Bounds from closed walks for the mass-imbalanced Hubbard model on the edge-centred cubic lattice at n = 1

Spin-½ electrons move on an infinite three-dimensional lattice with sites A, B, C and D in each cell. Each cell's bonds, with the far end's cell offset in brackets, are A–B, A–C, A–D, B–A(1,0,0), C–A(0,1,0), D–A(0,0,1). Coordination numbers are 6 for A, and 2 for B, C and D.

  H = Σ_bonds [−t↑ T↑_ij − t↓ T↓_ij] + Σ_sites U d_i,

with T↑_ij = c†_i↑ c_j↑ + h.c., T↓_ij = c†_i↓ c_j↓ + h.c., n_i = n_i↑ + n_i↓ and d_i = n_i↑ n_i↓. Here t↑ = 1, t↓ = 0.8 and U = 8. There is n = 1 electron per site, with any magnetization, and e is the ground-state energy per site. What do closed walks prove about e and ⟨d⟩?

Bounds are rounded outwards (lower ones down, upper ones up). Gaps come from the printed bounds, as does the percentage after “at least”, which is rounded down.

The Langer–Mattis bound. The lattice is bipartite, with A on one side and B, C and D on the other, so averaging over particle–hole conjugation makes every ⟨n_iσ⟩ = ½. Then b_iσ = (2n_i,−σ − 1)c_iσ has {b, b†} = 1 and ⟨{c, b†}⟩ = 0, so c and b obey Pauli's principle as two orbitals would. Since d = (c†b + b†c)/4 + n_σ/2, H is quadratic in them apart from U/4 per site, and a level ε of the spin-up hopping matrix gives the block [[ε, 10/9], [10/9, 0]] for spin up and 0.8 times that for spin down, with U shared in the ratio of the hoppings. Filling the negative levels gives
  e ≥ 2 − avg √(0.81ε² + 4),
where avg is the mean over that matrix's spectrum. The Fermi sea of the mean hopping in a staggered magnetic field ±Δ has ⟨d_i⟩ = ¼ − m_i², m_i being its staggered shift of ⟨n_i↑⟩. With |U|m² ≥ 2Δm − Δ²/|U|,
  e ≤ 2 + Δ²/8 − avg √(0.81ε² + Δ²).

At wave vector k the levels solve ε⁴ − (6 + 2 cos k₁ + 2 cos k₂ + 2 cos k₃)ε² = 0. Let w count the walks of j steps to each site. Then Σw², averaged over the start, is M_2j = avg ε^2j.
  From A, by j:
    1: 1 on B(−1,0,0), C(0,−1,0), D(0,0,−1), B, C, D. Σw² = 6.
    2: 6 on A; 1 on A(−1,0,0), A(0,−1,0), A(0,0,−1), A(0,0,1), A(0,1,0), A(1,0,0). Σw² = 42.
    3: 7 on 6 sites; 1 on 30 sites. Σw² = 324.
    4: 42 on A; 12 on 6 sites; 2 on 12 sites; 1 on 6 sites. Σw² = 2682.
    5: 54 on 6 sites; 14 on 24 sites; 13 on 6 sites; 2 on 48 sites; 1 on 30 sites. Σw² = 23436.
    6: 324 on A; 123 on 6 sites; 36 on 12 sites; 18 on 6 sites; 6 on 8 sites; 3 on 24 sites; 1 on 6 sites. Σw² = 213756.
  From B (and likewise C and D), by j:
    1: 1 on A, A(1,0,0). Σw² = 2.
    2: 2 on B; 1 on B(−1,0,0), C(0,−1,0), D(0,0,−1), C, D, C(1,−1,0), D(1,0,−1), B(1,0,0), C(1,0,0), D(1,0,0). Σw² = 14.
    3: 7 on A, A(1,0,0); 1 on A(−1,0,0), A(0,−1,0), A(0,0,−1), A(0,0,1), A(0,1,0), A(1,−1,0), A(1,0,−1), A(1,0,1), A(1,1,0), A(2,0,0). Σw² = 108.
    4: 14 on B; 8 on 10 sites; 2 on 4 sites; 1 on 42 sites. Σw² = 894.
    5: 54 on A, A(1,0,0); 14 on 8 sites; 13 on A(−1,0,0), A(2,0,0); 2 on 16 sites; 1 on 10 sites. Σw² = 7812.
    6: 108 on B; 68 on 8 sites; 67 on B(−1,0,0), B(1,0,0); 28 on 4 sites; 16 on 24 sites; 15 on 16 sites; 14 on B(−2,0,0), B(2,0,0); 4 on 4 sites; 2 on 60 sites; 1 on 42 sites. Σw² = 71252.
So M_2 = (6 + 3 × 2)/4 = 3, M_4 = (42 + 3 × 14)/4 = 21, M_6 = (324 + 3 × 108)/4 = 162, M_8 = (2682 + 3 × 894)/4 = 1341, M_10 = 11718 and M_12 = 106878.

In x = ε², the square root has negative even derivatives and positive odd ones. So Gauss's quadrature overestimates its mean, and Radau's, with an extra node at x = 0, underestimates it.
  One Gauss node, at M_2: e ≥ 2 − √(0.81 × 3 + 4) ≥ −0.5358.
  One Radau node, at M_4/M_2 = 7 with weight M_2²/M_4 = 3/7, and Δ = 3.7: 2 + 1.71125 − (4/7) × 3.7 − (3/7)√(0.81 × 7 + 13.69) gives e ≤ −0.2887.
More nodes are zeros of the orthogonal polynomials P_(j+1) = εP_j − a_j P_(j−1), with a_j = 3, 4, 1.25, 5.55, 252/185, 35570/6993. Each sum is of weight × square root, and its bound is certified from unrounded values.
  Gauss, to M_6: 4x² − 33x + 15 = 0 at 0.48280 and 7.76720; 0.65444 × 2.09549 + 0.34556 × 3.20803 ≈ 2.47994, so e ≥ −0.4800.
  Radau, to M_8, Δ = 3.7: 5x² − 69x + 213 = 0 at 4.66170 and 9.13830; 0.52113 × 3.70000 + 0.30739 × 4.17923 + 0.17148 × 4.59261 ≈ 4.00038, so e ≤ −0.2891.
  Gauss, to M_10: 37x³ − 561x² + 1992x − 189 = 0 at 0.097542, 5.442504 and 9.622116; 0.553435 × 2.019656 + 0.323208 × 2.899729 + 0.123357 × 3.434227 ≈ 2.478600, so e ≥ −0.4786.
  Radau, to M_12, Δ = 3.7: 189x³ − 3827x² + 23442x − 41919 = 0 at 3.17914, 6.78064 and 10.28890; 0.50912 × 3.70000 + 0.15768 × 4.03300 + 0.26495 × 4.37976 + 0.06825 × 4.69297 ≈ 4.00038, so e ≤ −0.2891.
Walks of 16, 24 or 32 steps give −0.4786 ≤ e ≤ −0.2891, in 0.1 s. By Radau's rule the lower formula is at most −0.4785.

Anderson's bound instead spreads one cell of H − μN over equivalent terms of an operator h on the sites B011 C101 D110 A111 B111 C111, numbered from 1, and takes its lowest level over all particle numbers. Sites are named by position, so B100 is site B of cell (1,0,0). The best weights, at μ = 4, round to
  h = −4.8(T↓_14 + T↓_24 + T↓_34 + T↓_45 + T↓_46)/5 − 6(T↑_14 + T↑_24 + T↑_34 + T↑_45 + T↑_46)/5 + 8 d_4 + 24(d_1 + d_2 + d_3 + d_5 + d_6)/5 − 4 n_4 − 12(n_1 + n_2 + n_3 + n_5 + n_6)/5.
With 0, 1, 2, … electrons the lowest levels are about 0.00, −6.00, −9.73, −11.96, −14.18, −16.37, −17.997, −16.37, −14.18, −11.96, −9.73, −6.00, 0.00. The proved minimum gives e ≥ [−17.9973 + 4 × 4]/4 ≥ −0.4994.
Below, U varies, and the best bounds' gap is relative to |upper bound|.
U | Langer–Mattis | cluster | upper bound | gap
2 | −0.8553 | −0.9662 | −0.7394 | 16%
4 | −0.6910 | −0.7674 | −0.5090 | 36%
8 | −0.4786 | −0.4994 | −0.2891 | 66%
16 | −0.2811 | −0.2702 | −0.1498 | 80%
32 | −0.1487 | −0.1370 | −0.0756 | 81%
The cluster is better at U = 16 and 32. At large U the two formulas tend to −4.86/|U| and −2.43/|U|.

At U = 8, a Hartree–Fock state (local spins up to 0.48, a net spin of 0.25 per site) improves the upper bound to −0.2940, so at least 2% of the gap between the two 32-step bounds lies on the upper side. Thus −0.4786 ≤ e ≤ −0.2940. The lower bound comes from walks of 32 steps, by a separate certificate that is not shown. Since e is concave in U with slope ⟨d⟩, the chord to U = 32 gives ⟨d⟩ ≥ (−0.1370 + 0.2940)/24 ≥ 0.006, and that to U = 2 gives ⟨d⟩ ≤ (−0.2940 + 0.8553)/6 ≤ 0.094. Uncertified, the lower formula's slope is 0.039, and the best trial state has 0.034.